The dipole moment μ_z of borole from energy bounds alone

Borole, C₄H₅B, is the planar ring BH–CH–CH–CH–CH, numbered 1 to 5 in that order. The ring atoms lie on a circle in the yz plane, with z pointing from its centre to B1 and numbers increasing from +z towards +y, and outside bonds are radial. Its bonds, and their symmetric copies, are B1–C2 = 1.59, C2–C3 = 1.35, C3–C4 = 1.51, B–H = 1.19 and C–H = 1.09 Å. Ĥ is the Coulomb Hamiltonian of 4 π electrons (30 more are frozen) in 5 orbitals: π₁² π₂² of Hartree–Fock (RHF) in cc-pVDZ, and the 3 virtual π combinations closest to the STO-3G space. Its rounded integrals define a finite-basis problem, not the continuum one. Energies are in mEh, with totals counted from E(RHF) = −179.020 Eh. The Fock levels are π₁ −452 (28% each on C3 and C4), π₂ −310 (31% each on C2 and C5), π₃ 118 (46% on B1), π₄ 368 (31% each on C3 and C4) and π₅ 375 (48% on B1). Percentages are uncertified weights of orbitals on atoms and, below, of vectors in excitations i → a of the RHF determinant (only the largest are listed).

ψ is the lowest of 28 ¹A₁ states (in C₂v), and A is the dipole moment μ_z, Σqz over all charges q, about the centre of nuclear charge (in D). Operators are projected on these states. Enclose ⟨A⟩ in ψ from the concavity of the lowest energy of Ĥ + λA, using a sharp floor under the second level and these trial states, found anew at each λ in fixed orbitals: Ritz vectors in the Hartree–Fock determinant's Krylov spaces. Bounds are rounded outwards. Widths are taken from the printed bounds; other table entries, intermediate steps and diagnostics use unrounded values.

As exceptions, the worked example's bounds on ⟨A⟩, its δ, each λ* and ratios quoted in the text come from the printed numbers. The Ritz bound U is rounded up, and Temple's L down.

Shell by shell, RHF gives −4.954 (frozen electrons) + 2×1.440 (π₁) + 2×0.626 (π₂) ≈ −0.82. A's spectrum lies between A₋ = −21.2 and A₊ = 12.5. With ψ as a trial state, the lowest ¹A₁ level of Ĥ + λ(A + 0.8) obeys E₀(λ) ≤ E₀(0) + λ(⟨A⟩ + 0.8). So ⟨A⟩ is enclosed by a Ritz bound U ≥ E₀(0) and Temple's L = E − σ²/(β − E) ≤ E₀(±λ), where E and σ are a trial state's mean energy and spread. β is the second level (at λ = 0, 53% π₂² → π₃²) rounded down, and is proved by an untimed Cholesky factorization after lifting the lowest state. λ is in mEh per D.

Krylov 4 (4 functions) has U = −52.809. At λ = 5, L = −53.4620 − 14.785²/(236 + 53.4620) ≈ −54.218, so ⟨A⟩ ≥ −0.8 + (−54.218 + 52.809)/5 ≈ −1.09. At λ = −5, L = −54.7753 − 18.072²/(248 + 54.7753) ≈ −55.854, so ⟨A⟩ ≤ −0.8 + (−52.809 + 55.854)/5 ≈ −0.19.
λ | E | σ | β | L | ⟨A⟩
−20 | −75.286 | 22.8 | 250 | −76.884 | ≤ 0.41
−10 | −59.238 | 19.6 | 250 | −60.481 | ≤ −0.03
−5 | −54.775 | 18.1 | 248 | −55.854 | ≤ −0.19
−2 | −53.289 | 17.1 | 245 | −54.268 | ≤ −0.07
−1 | −52.997 | 16.7 | 244 | −53.942 | ≤ 0.34
0 | −52.809 | 16.4 | 243 | −53.719 | –
1 | −52.726 | 16.1 | 242 | −53.601 | ≥ −1.60
2 | −52.749 | 15.7 | 240 | −53.592 | ≥ −1.20
5 | −53.462 | 14.8 | 236 | −54.218 | ≥ −1.09
10 | −56.878 | 14.1 | 225 | −57.585 | ≥ −1.28
20 | −72.724 | 19.2 | 194 | −74.114 | ≥ −1.87

Summed over excited states, the uncertified curvature −E₀″(0) is χ = 2×2.13²/386 (67% π₁ → π₃) + 2×3.58²/463 (50% π₂ → π₄) + 2×1.93²/565 (65% π₁ → π₅) + 2×1.38²/584 (29% π₁ π₂ → π₃ π₄) + … ≈ 0.105. If the uncertainty δ = U − L(0) = 0.910 and χ stayed constant, ±λ would give a width of 2δ/λ + χλ, which is least, 0.87, at λ* = √(1.820/0.105) ≈ 4.2. Of the actual 0.90, rounding aside, about 59% comes from curvature, 26% from the errors of L and the rest from the error of U. Upper bounds E cannot replace L: doing so at λ = ±0.1 would claim [−0.6695, −0.6590], and miss the true −0.6518.

For each trial space, trying round λ in a range set by λ*, the excitation gap and A's spread, and with the width in units of 0.171, the distance from RHF's −0.823 to the uncertified true −0.652:
trial | dimension | ms each | δ | λ* | best λ tried | lower | upper | width
RHF | 1 | <0.1 | 160 | 55 | ±20 | −15 | 11 | 150
Krylov 2 | 2 | 0.1 | 16 | 17 | 10, −20 | −3.1 | 1.5 | 27
Krylov 4 | 4 | 0.2 | 0.91 | 4.2 | ±5 | −1.09 | −0.19 | 5.3
Krylov 6 | 6 | 0.3 | 0.062 | 1.1 | ±1 | −0.77 | −0.53 | 1.4
Krylov 8 | 8 | 0.3 | 0.0014 | 0.16 | ±0.2 | −0.670 | −0.634 | 0.21

From Krylov 4 to Krylov 8, δ shrinks 650-fold and the width 25-fold. The RHF value, −0.8228, is first excluded by Krylov 6, and Krylov 8 proves that correlation in this space raises ⟨A⟩ by 0.152 to 0.189 D. ⟨A⟩ is negative, as Krylov 4 is the first to prove. Of the uncertified shift, 0.171, changes of occupation (chiefly π₁ −0.062, π₂ −0.091, π₃ +0.072, π₄ +0.056 and π₅ +0.025) supply −0.237. The other 0.408 is off-diagonal, A_pq times the density matrix, with its largest terms from π₃–π₅ (2×3.47×0.0413 ≈ 0.29) and π₂–π₄ (2×2.87×0.0217 ≈ 0.12).